Bose–Hubbard model on the face-centred cubic lattice at filling 1/3

Each site of the infinite face-centred cubic lattice holds any number of bosons, n = b†b. A site has 12 neighbours.
H = −Σ_⟨ij⟩ K_ij + Σ u_i, with K_ij = b_i†b_j + h.c. and u = 20n(n − 1).
Bound e, the lowest energy per site at mean density ⟨n⟩ = 1/3.

Bounds and percentage ranges are rounded outwards (lower ends down, upper ends up), and the tail's coefficients down. Gaps and other percentages come from the printed numbers.

Anderson's bound writes H as a sum of overlapping cluster Hamiltonians h, each at least its lowest level. A chemical potential handles the density: replacing u by v = u + 12n shifts e by 4. Each h conserves N = Σ n, so small N can be diagonalized (levels at or near the minimum are rounded down, to certified floors). For the tail of large N, h is bounded by a sum of one-site floors, since ±K_ij ≤ n_i + n_j.
A bond has h = −K₁₂ + (1/12)(v₁ + v₂). On |1, 1⟩, |2, 0⟩ (symmetrized) it is [2, −2; −2, 16/3]. For N = 0…2 the lowest levels are 0, −0.0001, 1.063. For whole n the floor is (5/3)n² − (5/3)n ≥ 0 on each end, so h ≥ 0 for all N. So e ≥ −4 + 6 × (−0.0001) ≥ −4.001.

For the star of bonds around a site, let h be 0.51u + 3.58n at the centre, plus the mean of 0.49u + 3.19n − 6K over its 12 neighbours. For N = 0…7 the lowest levels are 0, −0.474, −0.768, −0.943, −1.0239, −1.0239, −0.949, −0.801, and none is below −0.579 from there to N = 16. For whole n the floor is 10.2n² − 12.62n ≥ 1.4n − 3.82 on the centre and (49/60)n² − 1.0509n ≥ 1.4n − 1.6352 on each of 12 tips, so h ≥ 1.4N − 23.4424, which is at least 0.3576 from N = 17 on. The stars add up to H with u replaced by u + 6.77n, so e ≥ −677/300 − 1.0239 ≥ −3.281.

Trial states bound e from above. The best Gutzwiller product of one-site states that was found has probabilities P(0), P(1), … ≈ 0.675, 0.317, 0.008, <0.001, … with |⟨b⟩| = 0.54. From its unrounded amplitudes, on-site energy 0.335 and hopping −3.443 give e ≤ −3.108. Products of clusters of 2 sites, holding 1/12 of the bonds, give −3.110. Those of 3 sites, holding 1/6 of the bonds, give −3.113. Those of 4 sites, holding 1/4 of the bonds, give −3.117.

In the table, a cluster's bonds first have equal weights within a class, each with its share of its ends. Then each u, n and bond gets its own weight. The chemical potential is optimized for every entry. Sectors up to the listed N are certified one by one, on symmetric states, which hold the lowest level by Perron–Frobenius. A 4-clique is four mutually bonded sites, and also counts as two triangles on one bond. Gaps from the reweighted bounds to −3.117 are relative to T = 3.45, the size of the hopping energy in the cluster product.
clusters | sites | N ≤ | states in the largest sector | e ≥ (equal) | e ≥ (reweighted) | gap | seconds
bonds | 2 | 24 | 13 | −4.001 | −4.001 | 26% | 0.04
triangles | 3 | 4 | 4 | −4.001 | −4.001 | 26% | 0.02
4-cliques | 4 | 5 | 6 | −3.604 | −3.604 | 14% | 0.02
two triangles on one bond | 4, 4, 4 | 5 | 20 | −3.614 | −3.604 | 14% | 0.2
stars | 13 | 17 | 1186 | −3.285 | −3.281 | 4.8% | 0.6

Once averaged over the lattice's symmetries, a state has the same ⟨n⟩, ⟨u⟩ and ⟨K⟩ throughout each class, and reweighting exploits that. The optimum of the equally weighted stars has these uncertified averages:
part | averages | its best share of the class's u or K
α: 1 site of degree 12 | ⟨n⟩ = 0.35, ⟨u⟩ = 0.300 | 0.51
β: 12 sites of degree 1 | ⟨n⟩ = 0.32, ⟨u⟩ = 0.250 | 0.49
12 bonds α–β | ⟨K⟩ = 0.59 | 1.00
After reweighting, ⟨u⟩ = 0.277 to 0.279 on sites and ⟨K⟩ = 0.59 on bonds. Leaving the weights of n or of u unoptimized gives −3.284 or −3.281. With all weights free, also making equivalent sites agree on every P(n) up to n = 4 adds nothing visible. At the reweighted optimum (−3.281) the 13-site cluster has N = 4 and 5 with weights 0.67 and 0.33, and P(n) ≈ 0.674, 0.319, 0.007, <0.001, … on a site of degree 12, against 0.675, 0.317, 0.008, <0.001, … in the cluster product. Thus −3.281 ≤ e ≤ −3.117, and the Gutzwiller bound is too high by 0.26% to 5.1% of T.

With the hopping scaled by s, using reweighted stars:
s | e ≥ | Gutzwiller e ≤ | its largest |⟨b⟩|
1/4 | −0.753 | −0.698 | 0.49
1/2 | −1.558 | −1.456 | 0.51
3/4 | −2.404 | −2.263 | 0.53
5/4 | −4.181 | −3.982 | 0.54
3/2 | −5.099 | −4.878 | 0.55
2 | −6.973 | −6.718 | 0.56
As e is concave in s, the true hopping energy at s = 1 is at least (−6.973 + 3.117)/1 = −3.856 and at most (−3.117 + 0.753)/0.75 = −3.152.